Ground-state phase diagram of the Ising model on the lattice of corner-sharing octahedra

The infinite lattice of corner-sharing octahedra consists of the integer points (x, y, z) with exactly one odd coordinate, with metric R² = x² + y² + z². Each site has a spin σ = ±1, and H = Σ J σᵢσⱼ, counting each pair once, with couplings labelled by symmetry class.

class | R² | example | pairs per site
1 | 2 | (1,0,0) to (0,1,0) | 4
2 | 4 | (0,1,0) to (2,1,0), ends share 2 class-1 neighbours | 2
3 | 6 | (2,1,0) to (0,0,1) | 8

Bound the ground-state energy per site, E₀, for all real J₁, J₂ and J₃.

With spatial averages C = ⟨σᵢσⱼ⟩, the energy per site is E = 4J₁C₁ + 2J₂C₂ + 8J₃C₃. An inequality that holds in every state of a small cluster can be averaged over all the cluster's symmetry images. That makes it a linear constraint on these moments in any configuration, periodic or not. Below, a, b, c, … are the values on a cluster's sites, in order, and brackets give the classes of their pairs.

On the triangle a (1,0,0), b (2,1,0), c (0,0,1) [ab, ac in class 1; bc in 3], ⟨(b+c−a)²⟩ = 3 − 4C₁ + 2C₃ ≥ 1, as the sum is odd, so L₁ = 1 − 2C₁ + C₃ ≥ 0.
On the right triangle a (1,0,0), b (0,1,0), c (2,1,0) [ab, ac in 1; bc in 2], (b+c−a)² ≥ 1 gives L₂ = 1 − 2C₁ + C₂ ≥ 0.
On (0,1,0), (2,1,0), (0,0,1) [ac in 1; ab in 2; bc in 3], (b+c−a)² ≥ 1 gives L₃ = 1 − C₁ − C₂ + C₃ ≥ 0.
On (1,2,0), (0,0,1), (2,1,2) [all pairs in class 3], (a+b+c)² ≥ 1 gives L₄ = 1 + 3C₃ ≥ 0.
On (1,2,0), (0,0,1), (2,0,1) [bc in 2; ab, ac in 3], (b+c−a)² ≥ 1 gives L₅ = 1 + C₂ − 2C₃ ≥ 0.
On the sites of L₃, (a−b+c)² ≥ 1 gives L₆ = 1 + C₁ − C₂ − C₃ ≥ 0.
On (2,1,0), (1,2,0), (0,0,1) [ab in 1; ac, bc in 3], (a+b−c)² ≥ 1 gives L₇ = 1 + C₁ − 2C₃ ≥ 0.
On (1,0,0), (0,1,0), (0,0,1) [all pairs in class 1], (a+b+c)² ≥ 1 gives L₈ = 1 + 3C₁ ≥ 0.
On a (1,0,0), b (2,1,0), c (0,0,1), d (0,2,1), e (2,1,2) [ab, ac in 1; be, cd in 2; ad, ae, bc, bd, ce, de in 3], ⟨(a+b+c+d+e)²⟩ = 5 + 4C₁ + 4C₂ + 12C₃ ≥ 1, so L₉ = 1 + C₁ + C₂ + 3C₃ ≥ 0.
On a (1,0,0), b (0,1,0), c (2,1,0), d (0,0,1), e (2,0,1) [ab, ac, ad, ae, bd, ce in 1; bc, de in 2; be, cd in 3], ⟨(a+b+c+d+e)²⟩ = 5 + 12C₁ + 4C₂ + 4C₃ ≥ 1, so L₁₀ = 1 + 3C₁ + C₂ + C₃ ≥ 0.

These enclose a polytope with 8 vertices. As E is linear, its least value at a vertex bounds E₀ from below.

vertex | k with Lₖ = 0 | C₁ | C₂ | C₃ | E
I | 1, 2, 3, 5, 6, 7 | 1 | 1 | 1 | 4J₁ + 2J₂ + 8J₃
II | 3, 4, 6, 8 | −1/3 | 1 | −1/3 | (6J₂ − 4J₁ − 8J₃)/3
III | 1, 3, 4 | 1/3 | 1/3 | −1/3 | (4J₁ + 2J₂ − 8J₃)/3
IV | 2, 5, 9, 10 | 0 | −1 | 0 | −2J₂
V | 6, 7, 8 | −1/3 | 1/3 | 1/3 | (2J₂ + 8J₃ − 4J₁)/3
VI | 4, 8, 9, 10 | −1/3 | 1/3 | −1/3 | (2J₂ − 4J₁ − 8J₃)/3
VII | 1, 2, 4, 9 | 1/3 | −1/3 | −1/3 | (4J₁ − 2J₂ − 8J₃)/3
VIII | 5, 7, 8, 10 | −1/3 | −1/3 | 1/3 | (8J₃ − 4J₁ − 2J₂)/3

Periodic structures realize these:
I: σ = +1 everywhere.
II: σ = −1 only where z ≡ 1 mod 2 (3-site cell).
III: σ = −1 only where z ≡ 0, 1 mod 4 (6-site cell).
IV: σ = −1 only where x − y − z ≡ 1 mod 4 (6-site cell).
V: σ = −1 only where 2x + z ≡ 0, 3 mod 4 (6-site cell).
VI: σ = −1 only at (0,1,0), (0,0,1), (0,0,3), with periods (2,2,0), (2,0,2), (0,2,2) (6-site cell).
VII: σ = −1 only where 2x + 2y + z ≡ 0, 1, 4, 7 mod 8 (12-site cell).
VIII: σ = −1 only at (0,0,−1), (0,1,0), (0,3,0), (0,0,1), (1,0,2), (1,2,2), with periods (2,2,0), (2,−2,0), (2,0,4) (12-site cell).

As all 8 are realized, the bound is always exact. A realized vertex is a ground state wherever no adjacent vertex (in brackets) is lower, for example:
II: J₁ + 2J₃ ≥ 0 (I), 2J₁ ≥ J₂ (III), 4J₃ ≥ J₂ (V), J₂ ≤ 0 (VI).
III: 2J₁ + J₂ + 8J₃ ≥ 0 (I), J₂ ≥ 2J₁ (II), J₂ ≤ 0 (VII).
IV: J₁ + J₂ + 2J₃ ≥ 0 (I), 2J₂ ≥ J₁ + 2J₃ (VI), J₁ + J₂ ≥ 2J₃ (VII), J₂ + 2J₃ ≥ J₁ (VIII).
V: 4J₁ + J₂ + 4J₃ ≥ 0 (I), J₂ ≥ 4J₃ (II), J₂ ≤ 0 (VIII).
VI: J₂ ≥ 0 (II), J₁ + 2J₃ ≥ 2J₂ (IV), 2J₁ ≥ J₂ (VII), 4J₃ ≥ J₂ (VIII).
VII: J₁ + J₂ + 4J₃ ≥ 0 (I), J₂ ≥ 0 (III), 2J₃ ≥ J₁ + J₂ (IV), J₂ ≥ 2J₁ (VI).
VIII: 2J₁ + J₂ + 2J₃ ≥ 0 (I), J₁ ≥ J₂ + 2J₃ (IV), J₂ ≥ 0 (V), J₂ ≥ 4J₃ (VI).

The last table starts from the box in which each moment has its own range, and admits the Lₖ by cluster size. It counts the region's vertices and those that a structure realizes. The searches whose results were kept took 1 s.

inequalities | vertices | realized | relative volume
none | 8 | 1 | 9.53
up to 3 sites | 10 | 7 | 1.15
up to 5 sites | 8 | 8 | 1.00